A ladder of bounds on the lowest ¹Σ⁺ and ³Σ⁺ levels of two electrons on three charges 3/4 (line with spacings R and 5R/4, R = 4 bohr)

Two electrons move in the continuum around fixed point charges: X(1), X(2) and X(3) lie on a line in that order, with spacings R and 5R/4, where R = 4. In atomic units Ĥ = h₁ + h₂ + 1/r₁₂, with h = −∇²/2 − (3/4)/r_X(1) − (3/4)/r_X(2) − (3/4)/r_X(3). Energies omit the Coulomb energy among the centres, (9/16)/4 + (9/16)/5 + (9/16)/9 ≈ 0.316. The point group is C∞v, of whose rotations about the z axis only multiples of 45° are used to sort the states. In each of the sectors ¹Σ⁺ (totally symmetric) and ³Σ⁺, the levels are E₀ ≤ E₁ ≤ …, with each multiplet counted once. Enclose E₀.

Bounds are rounded outwards (lower ones and ρ down, upper ones up). Percentage gaps come from the printed numbers.

The simplest bound unites the centres. With the hydrogen-like g_A = −∇²/2 − 2.25/r_A, h = (1/3)g_X(1) + (1/3)g_X(2) + (1/3)g_X(3), so dropping the repulsion and filling each g's shells gives at least −5.0625 for singlets (1s²) and −3.1640625 for triplets (1s 2s). The states of h below −0.163 are counted by the eigenvalues above 1 of its Birman–Schwinger kernel. Expanding that in 1155 Sturmians, with a bound on the rest, shows that eigenvalue number 18 is at most 0.969, so there are only 17: 7×σ + 4×π + δ. Gaussian orbitals |i⟩ approximate those, and 5×σ + 3×π + δ more allow for correlation. Bounds on their residuals prove h ≥ Σ eᵢ|i⟩⟨i| − 0.163(1 − P), where P projects on all 30. These are the main ones used below, with their radius about the centre of charge, their mean inverse distance from each kind of centre (which shows where they sit) and their e:

orbital | √⟨r²⟩ | ⟨1/r_X(1)⟩ | ⟨1/r_X(2)⟩ | ⟨1/r_X(3)⟩ | e
1σ | 2.83 | 0.36 | 0.65 | 0.19 | −0.6366
2σ | 4.58 | 0.41 | 0.27 | 0.44 | −0.5316
3σ | 4.62 | 0.39 | 0.38 | 0.45 | −0.4828
4σ | 6.0 | 0.17 | 0.25 | 0.19 | −0.2710
5σ | 6.2 | 0.23 | 0.24 | 0.22 | −0.2435

¹Σ⁺ has 12·13/2 (σ⊗σ) + 7·8/2 (π⊗π) + 2·3/2 (δ⊗δ) = 109 configurations. ³Σ⁺ has 12·11/2 (σ⊗σ) + 7·6/2 (π⊗π) + 2·1/2 (δ⊗δ) = 88 configurations. Without repulsion a configuration has its bare energy, the sum of its e. A state with an electron outside P is only known to lie above −0.6366 − 0.163 = −0.7996, a ceiling on every bound from these orbitals. Bazley's projection restores part of the repulsion: by Cauchy–Schwarz, 1/r₁₂ is at least the operator that is (Q r₁₂ Q)⁻¹ on a set Q of configurations and 0 elsewhere, so that replacement lowers every level.

Alone in Q, a configuration is lifted by 1/⟨r₁₂⟩, which is less than its true ⟨1/r₁₂⟩, while the others stay at their bare energies. The lowest few are:

sector | configuration | bare | ⟨r₁₂⟩ | bare + 1/⟨r₁₂⟩ | ⟨1/r₁₂⟩
¹Σ⁺ | (1σ)² | −0.6366 − 0.6366 = −1.2732 | 3.325 | −0.97 | 0.412
¹Σ⁺ | 1σ 2σ | −0.6366 − 0.5316 = −1.1682 | 4.295 | −0.94 | 0.318
¹Σ⁺ | 1σ 3σ | −0.6366 − 0.4828 = −1.1194 | 4.708 | −0.91 | 0.350
¹Σ⁺ | (2σ)² | −0.5316 − 0.5316 = −1.0632 | 5.581 | −0.88 | 0.299
¹Σ⁺ | 2σ 3σ | −0.5316 − 0.4828 = −1.0144 | 3.385 | −0.72 | 0.431
³Σ⁺ | 1σ 2σ | −0.6366 − 0.5316 = −1.1682 | 5.762 | −0.99 | 0.201
³Σ⁺ | 1σ 3σ | −0.6366 − 0.4828 = −1.1194 | 5.263 | −0.93 | 0.216
³Σ⁺ | 2σ 3σ | −0.5316 − 0.4828 = −1.0144 | 7.826 | −0.89 | 0.153
³Σ⁺ | 1σ 4σ | −0.6366 − 0.2710 = −0.9076 | 6.209 | −0.75 | 0.187
³Σ⁺ | 1σ 5σ | −0.6366 − 0.2435 = −0.8801 | 6.260 | −0.72 | 0.203

With Q made of all configurations of the lowest orbitals (23 s in all), each sector's first two levels are bounded as follows:

orbitals | size of Q in ¹Σ⁺ | E₀ ≥ | E₁ ≥ | size of Q in ³Σ⁺ | E₀ ≥ | E₁ ≥
1 | 1 | −1.1682 | −1.1194 | 0 | −1.1682 | −1.1194
2 | 3 | −1.1194 | −1.0144 | 1 | −1.1194 | −1.0144
3 | 6 | −1.0095 | −0.9444 | 3 | −1.0007 | −0.9187
5 | 7 | −1.0089 | −0.9441 | 3 | −1.0007 | −0.9187
8 | 13 | −1.0086 | −0.9422 | 7 | −1.0003 | −0.9178
12 | 25 | −1.0084 | −0.9404 | 16 | −0.9992 | −0.9159
17 | 39 | −1.0081 | −0.9401 | 27 | −0.9991 | −0.9147
23 | 63 | −1.0073 | −0.9376 | 47 | −0.9985 | −0.9134
30 | 109 | −1.0064 | −0.9362 | 88 | −0.9980 | −0.9102

For a normalized ψ of K symmetrized correlated Gaussians, λ = ⟨Ĥ⟩ is an upper bound and r = (Ĥ − λ)ψ is the residual. If λ < ρ ≤ E₁, then (Ĥ − E₀)(Ĥ − ρ) ≥ 0, which gives Temple's E₀ ≥ λ − ‖r‖²/(ρ − λ). Even with half its kinetic energy, h is certified to stay above −0.99. So with T the electrons' kinetic energy and any s > 0, Ĥ + c ≥ (T + s)/2 for c = 1.98 + s/2. Dividing the product by Ĥ + c discounts the residual's short wavelengths, and gives the weighted bound E₀ ≥ λ − μ(ρ + c)/(ρ − λ) for a certified μ ≥ 2⟨r|(T + s)⁻¹|r⟩. Both norms are rounded up far enough to cover the rounding of λ.

¹Σ⁺ has ρ = −0.937, s = 0.5 and c = 2.23:

K | λ | ‖r‖² | μ | Temple's bound | weighted bound | seconds
4 | −0.971 | 0.178 | 0.0460 | −6.21 | −2.721 | 0.2
8 | −0.989 | 0.135 | 0.0237 | −3.59 | −1.579 | 0.5
16 | −1.0005 | 0.107 | 0.00921 | −2.69 | −1.1881 | 1.2
32 | −1.0040 | 0.0573 | 0.00184 | −1.860 | −1.0396 | 2.4
64 | −1.00478 | 0.0283 | 0.000241 | −1.423 | −1.00938 | 5.7
128 | −1.004872 | 0.0106 | 2.34×10⁻⁵ | −1.162 | −1.005318 | 15
256 | −1.0048806 | 0.00393 | 2.11×10⁻⁶ | −1.0628 | −1.0049208 | 50

In the last row ρ − λ = 0.0678806, so the weighted bound subtracts 2.11×10⁻⁶·1.293/0.0678806 ≤ 0.0000402.

³Σ⁺ has ρ = −0.911, s = 0.5 and c = 2.23:

K | λ | ‖r‖² | μ | Temple's bound | weighted bound | seconds
4 | −0.968 | 0.179 | 0.0427 | −4.11 | −1.957 | 0.2
8 | −0.985 | 0.133 | 0.0195 | −2.79 | −1.333 | 0.5
16 | −0.9943 | 0.0899 | 0.00614 | −2.08 | −1.0916 | 0.9
32 | −0.9967 | 0.0534 | 0.00119 | −1.620 | −1.0151 | 1.9
64 | −0.99716 | 0.0231 | 0.000142 | −1.266 | −0.99934 | 4.7
128 | −0.997220 | 0.00901 | 1.25×10⁻⁵ | −1.102 | −0.997412 | 14
256 | −0.9972243 | 0.00318 | 1.21×10⁻⁶ | −1.0342 | −0.9972429 | 49

In the last row ρ − λ = 0.0862243, so the weighted bound subtracts 1.21×10⁻⁶·1.319/0.0862243 ≤ 0.0000186.

Here are the lower bounds together. In brackets is each one's gap to the best upper bound, relative to the ionization energy (the ion's ground energy, from a separate trial function, less this level's upper bound: −0.636 + 1.004 = 0.368 for ¹Σ⁺, −0.636 + 0.997 = 0.361 for ³Σ⁺).

method | ¹Σ⁺ | ³Σ⁺
united centres | −5.063 (1103%) | −3.165 (600%)
bare | −1.2732 (73%) | −1.1682 (47%)
Bazley, one configuration | −1.1682 (44%) | −1.1194 (34%)
Bazley, 30 orbitals | −1.0064 (0.41%) | −0.9980 (0.21%)
Temple | −1.0628 (16%) | −1.0342 (10%)
weighted | −1.0049208 (0.011%) | −0.9972429 (0.0052%)
E₀ ∈ | [−1.0049208, −1.0048806] | [−0.9972429, −0.9972243]

³Σ⁺ − ¹Σ⁺ is in [0.0076377, 0.0076965], and the first row whose bound on ³Σ⁺ proves that order is "Bazley, 30 orbitals". Adding at most 0.316 for the centres puts ¹Σ⁺ below −0.688, at least 0.125 below separated centres with one 1s electron on a charge 3/4 and one 1s electron on another charge 3/4 (−9/32 − 9/32 = −0.5625), which is not the only way to break up. Adding at most 0.316 for the centres puts ³Σ⁺ below −0.681, at least 0.118 below separated centres with one 1s electron on a charge 3/4 and one 1s electron on another charge 3/4. The lowest triplet is ³Σ⁺, as the same methods give at least −0.7996 in every other sector. The last trial functions have these means, which are not bounds (Σ runs over the electrons, and equivalent centres are averaged):

state | kinetic energy | r₁₂ | 1/r₁₂ | Σ1/r_X(1) | Σ1/r_X(2) | Σ1/r_X(3)
¹Σ⁺ | 0.506 | 6.95 | 0.168 | 0.729 | 0.748 | 0.761
³Σ⁺ | 0.542 | 7.48 | 0.148 | 0.734 | 0.689 | 0.828